⁶⁰Cu in the p3/2–f5/2–p1/2 shell model with a Gaussian force, spin 0

⁶⁰Cu is modelled as one proton and three neutrons outside an inert ⁵⁶Ni core, in the finite basis of the orbits 1p3/2, 0f5/2 and 1p1/2 at ε = 0, 0.8 and 1.1 MeV. They interact only through the force v exp(−r₁₂²/(0.8 b)²), for oscillator orbitals of length b, with v = −40, −40, 0 and 0 MeV in triplet-even, singlet-even, triplet-odd and singlet-odd states. Bound E, the lowest of the 25 levels with spin I = 0.

Bounds are rounded outwards (lower ones down, upper ones up). Gaps come from the printed numbers.

Diagonal elements of the interaction V, in MeV:
p3/2–p3/2, J = 0…3: −1.57, −0.97, −0.46, −1.38
p3/2–f5/2, J = 1…4: −1.70, −0.80, −0.52, −0.80 (T = 0) and 0, −0.16, −0.06, −0.63 (T = 1)
p3/2–p1/2, J = 1, 2: −1.65, −1.38 (T = 0) and 0, −0.92 (T = 1)
f5/2–f5/2, J = 0…5: −1.43, −0.97, −0.47, −0.65, −0.20, −1.35
f5/2–p1/2, J = 2, 3: −0.49, −1.12 (T = 0) and −0.57, −0.05 (T = 1)
p1/2–p1/2, J = 0, 1: −0.78, −1.11
Between J = 0 pairs in p3/2, f5/2, p1/2, V ≈ [−1.57, −0.59, −1.11; −0.59, −1.43, −0.42; −1.11, −0.42, −0.78].

Average over all determinants of protons (p3/2)¹, neutrons (p3/2)³. Pair counts times means of the unrounded V, isospin 0 then 1, are 1.875·(−1.260) + 4.125·(−0.645) for p3/2–p3/2. With Σε = 0, this centroid, taken without regard to spin, is −5.02.

H is the sum over 6 pairs of V + (ε₁ + ε₂)/3, whose lowest eigenvalues, with their (J, T), are at least −2.479 (0, 1), −2.238 (1, 0), −1.881 (1, 0) and −1.399 (3, 0). So E ≥ 6·(−2.479) ≥ −14.88. By Yang's bound one pair state holds at most 4·22/(2·24) = 11/6 pairs, so filling the multiplets gives E ≥ (11/2)·(−2.479) + (1/2)·(−2.238) ≥ −14.76.

Minimizing ⟨H⟩ over two-body density matrices that obey necessary conditions gives a lower bound. Coupled to good angular momentum, the matrix has 63 entries, with ⟨I²⟩ = 0 and ⟨T²⟩ ≥ 2. D, Q and G require ⟨O†O⟩ ≥ 0 for O = aa, a†a† and a†a, and T1 and T2 require ⟨O†O + OO†⟩ ≥ 0 for a†a†a† and a†a†a, in blocks labelled by the rank and isospin of O. Where a row's optimum clearly violates a block not yet imposed, one is named. The last row gives up isospin averaging, to fix exactly Z = 1 valence proton.
conditions | blocks, largest size | E ≥ | gap | violated eigenvalue | time
D | 10, 5 | −12.72 | 257% | G(1, 0): −0.52 | 30 ms
DQ | 20, 5 | −12.72 | 257% | G(1, 0): −0.52 | 60 ms
DG | 22, 8 | −9.25 | 131% | T2(3/2, 1/2): −0.047 | 0.1 s
DQG | 32, 8 | −9.25 | 131% | T2(3/2, 1/2): −0.047 | 0.2 s
+T1 | 45, 22 | −9.25 | 131% | T2(3/2, 1/2): −0.047 | 0.4 s
+T2 | 60, 66 | −9.00 | 121% | – | 1 s
+sharp Z | 64, 130 | −7.43 | 64% | – | 25 s
From above, diagonalization (394 states, 80 ms) gives −5.66. So −7.43 ≤ E ≤ −5.66 MeV, with the lower bound from the +sharp Z row, whose own certificate isn't printed. Gaps to that upper bound are shares of 2.75 MeV, the depth of V's lowest eigenvalue.

In the trial state, the DQG certificate's squares make up its gap of 3.59 MeV (G 79%, D 21%). Of its 12 G blocks, these matter most. Listed, from unrounded values, are the lowest eigenvalue at the DQ optimum, the MeV lost if the block is dropped, its squares' value in the trial state, and the main transitions in its leading square (where that is well determined).
block | eigenvalue | loss | value | transitions
(1, 0) | −0.52 | 1.8 | 2.22 | –
(2, 0) | −0.44 | 0.17 | 0.37 | 52% f5/2→p3/2, 27% f5/2→p1/2, 10% p1/2→f5/2
(3, 0) | −0.52 | 0.072 | 0.22 | 65% f5/2→f5/2, 20% f5/2→p3/2, 13% p3/2→p3/2

The orbits' occupations (uncertified), and the number of pairs in the fullest J = 0 isotriplet:
optimum | p3/2 | f5/2 | p1/2 | pairs
DQ | 2.08 | 1.18 | 0.74 | 4.76
DQG | 2.94 | 0.45 | 0.61 | 1.86
+T1 | 2.94 | 0.45 | 0.61 | 1.86
+T2 | 2.97 | 0.35 | 0.68 | 1.66
diagonalization | 2.12 | 0.48 | 1.40 | 0.64

The lowest level of each of these spins, with the same H, has these two lower bounds and upper bound:
I | DQG | +T2, proton number fixed exactly | E ≤
0 | −9.25 | −7.43 | −5.66
1 | −9.15 | −7.57 | −6.44
2 | −8.92 | −7.43 | −6.63
3 | −8.48 | −7.00 | −5.96
4 | −7.85 | −6.39 | −5.76
5 | −7.04 | −5.57 | −4.29
6 | −5.97 | −4.52 | −4.31
These figures can't order I = 0, 1 or 3 against I = 2. Above the I = 2 level, I = 4 lies at 0.24 to 1.67, I = 6 lies at 2.11 to 3.12 and I = 5 lies at 1.06 to 3.14 MeV.